Shooting with a truncated series for a quartic-plus-sextic potential in two dimensions

(a) A particle in two dimensions has H = −∇² + V with V = r⁶ + r⁴/4 (ħ²/2m = 1). E₀ is its lowest energy with angular momentum ℓ = 1. Enclose E₀ with a few terms of a Taylor series.
(b) As in (a), with ℓ = 2.
(c) As in (a), with ℓ = 3.

(a) Writing ψ = re^(iθ)f(r) makes f a radial function in 4 dimensions, with ∇²f = f″ + 3f′/r and weight r³.

Solve (H − E)Pφ = 0 by a series P = Σcₙrⁿ with c₀ = 1, and cut it off, leaving (H − E)Pφ = Rφ. If P > 0 and R ≥ 0, Barta's inequality gives E₀ ≥ E. If R ≤ 0 up to a first zero of P, then Pφ cut off there is a trial state, and E₀ ≤ E.

With E = 5 and φ = e^(−3r²/2), n(n + 2)cₙ = (6n − 5)cₙ₋₂ − 9cₙ₋₄ + (1/4)cₙ₋₆ + cₙ₋₈. So c₂ = 7/8 and c₄ = (133/8 − 9)/24 = 61/192. Stopping there,
  P = 61r⁴/192 + 7r²/8 + 1 > 0
  R = 61r¹⁰/192 + 733r⁸/768 − 105r⁶/64 + 427r⁴/192 = r⁴(r² − 1)²(61r²/192 + 407/256) + 469r⁶/384 + 487r⁴/768 ≥ 0
so E₀ ≥ 5.

With E = 7 and φ = e^(−5r²/4), n(n + 2)cₙ = (5n − 7)cₙ₋₂ − (25/4)cₙ₋₄ + (1/4)cₙ₋₆ + cₙ₋₈. So c₂ = 3/8, c₄ = (39/8 − 25/4)/24 = −11/192 and c₆ = (−253/192 − 75/32 + 1/4)/48 = −655/9216. Stopping there,
  P(2) = 1 + 3/2 − 11/12 − 655/144 < 0
  −R = 655r¹²/9216 + 2767r¹⁰/36864 − 29671r⁸/36864 + 915r⁶/1024 = r⁶(r² − 5/3)²(655r²/9216 + 34501/110592) + 4157r⁸/110592 + 26855r⁶/995328 ≥ 0 up to r = 2
so E₀ ≤ 7.

So 5.00 ≤ E₀ ≤ 7.00, a gap of 31% of the height above the bottom of the well. Numerically (uncertified) E₀ ≈ 6.555. On the same scale the lower bound misses it by 24%, and the upper by 6.8%.

(b) Writing ψ = r²e^(2iθ)f(r) makes f a radial function in 6 dimensions, with ∇²f = f″ + 5f′/r and weight r⁵.

With E = 10 and φ = e^(−7r²/4), n(n + 4)cₙ = (7n − 3)cₙ₋₂ − (49/4)cₙ₋₄ + (1/4)cₙ₋₆ + cₙ₋₈. So c₂ = 11/12 and c₄ = (275/12 − 49/4)/32 = 1/3. Stopping there,
  P = r⁴/3 + 11r²/12 + 1 > 0
  R = r¹⁰/3 + r⁸ − 137r⁶/48 + 97r⁴/48 = r⁴(r² − 1)²(r²/3 + 5/3) + 7r⁶/48 + 17r⁴/48 ≥ 0
so E₀ ≥ 10.

With E = 12 and φ = e^(−3r²/2), n(n + 4)cₙ = (6n − 6)cₙ₋₂ − 9cₙ₋₄ + (1/4)cₙ₋₆ + cₙ₋₈. So c₂ = 6/12 = 1/2, c₄ = (9 − 9)/32 = 0 and c₆ = (−9/2 + 1/4)/60 = −17/240. Stopping there,
  P(2) = 1 + 2 − 68/15 < 0
  −R = 17r¹²/240 + 17r¹⁰/960 − 91r⁸/80 + 37r⁶/20 = r⁶(r² − 2)²(17r²/240 + 2407/9792) + (169/3060)r⁶(r² − 103/26)² ≥ 0 up to r = 2
so E₀ ≤ 12.

So 10.00 ≤ E₀ ≤ 12.00, a gap of 18% of the height above the bottom of the well. Numerically (uncertified) E₀ ≈ 11.216. On the same scale the lower bound misses it by 11%, and the upper by 7.0%.

(c) Writing ψ = r³e^(3iθ)f(r) makes f a radial function in 8 dimensions, with ∇²f = f″ + 7f′/r and weight r⁷.

With E = 15 and φ = e^(−2r²), n(n + 6)cₙ = (8n + 1)cₙ₋₂ − 16cₙ₋₄ + (1/4)cₙ₋₆ + cₙ₋₈. So c₂ = 17/16 and c₄ = (561/16 − 16)/40 = 61/128. Stopping there,
  P = 61r⁴/128 + 17r²/16 + 1 > 0
  R = 61r¹⁰/128 + 605r⁸/512 − 407r⁶/64 + 845r⁴/128 = r⁴(r² − 3/2)²(61r²/128 + 1337/512) + 103r⁶/256 + 1487r⁴/2048 ≥ 0
so E₀ ≥ 15.

With E = 35/2 and φ = e^(−3r²/2), n(n + 6)cₙ = (6n − 11/2)cₙ₋₂ − 9cₙ₋₄ + (1/4)cₙ₋₆ + cₙ₋₈. So c₂ = (13/2)/16 = 13/32, c₄ = (481/64 − 9)/40 = −19/512 and c₆ = (−1159/1024 − 117/32 + 1/4)/72 = −1549/24576. Stopping there,
  P(2) = 1 + 13/8 − 19/32 − 1549/384 < 0
  −R = 1549r¹²/24576 + 5197r¹⁰/98304 − 7899r⁸/8192 + 61105r⁶/49152 = r⁶(r² − 2)²(1549r²/24576 + 29981/98304) + 11r⁸/3072 + 381r⁶/16384 ≥ 0 up to r = 2
so E₀ ≤ 35/2 = 17.5.

So 15.00 ≤ E₀ ≤ 17.50, a gap of 15% of the height above the bottom of the well. Numerically (uncertified) E₀ ≈ 16.584. On the same scale the lower bound misses it by 9.6%, and the upper by 5.5%.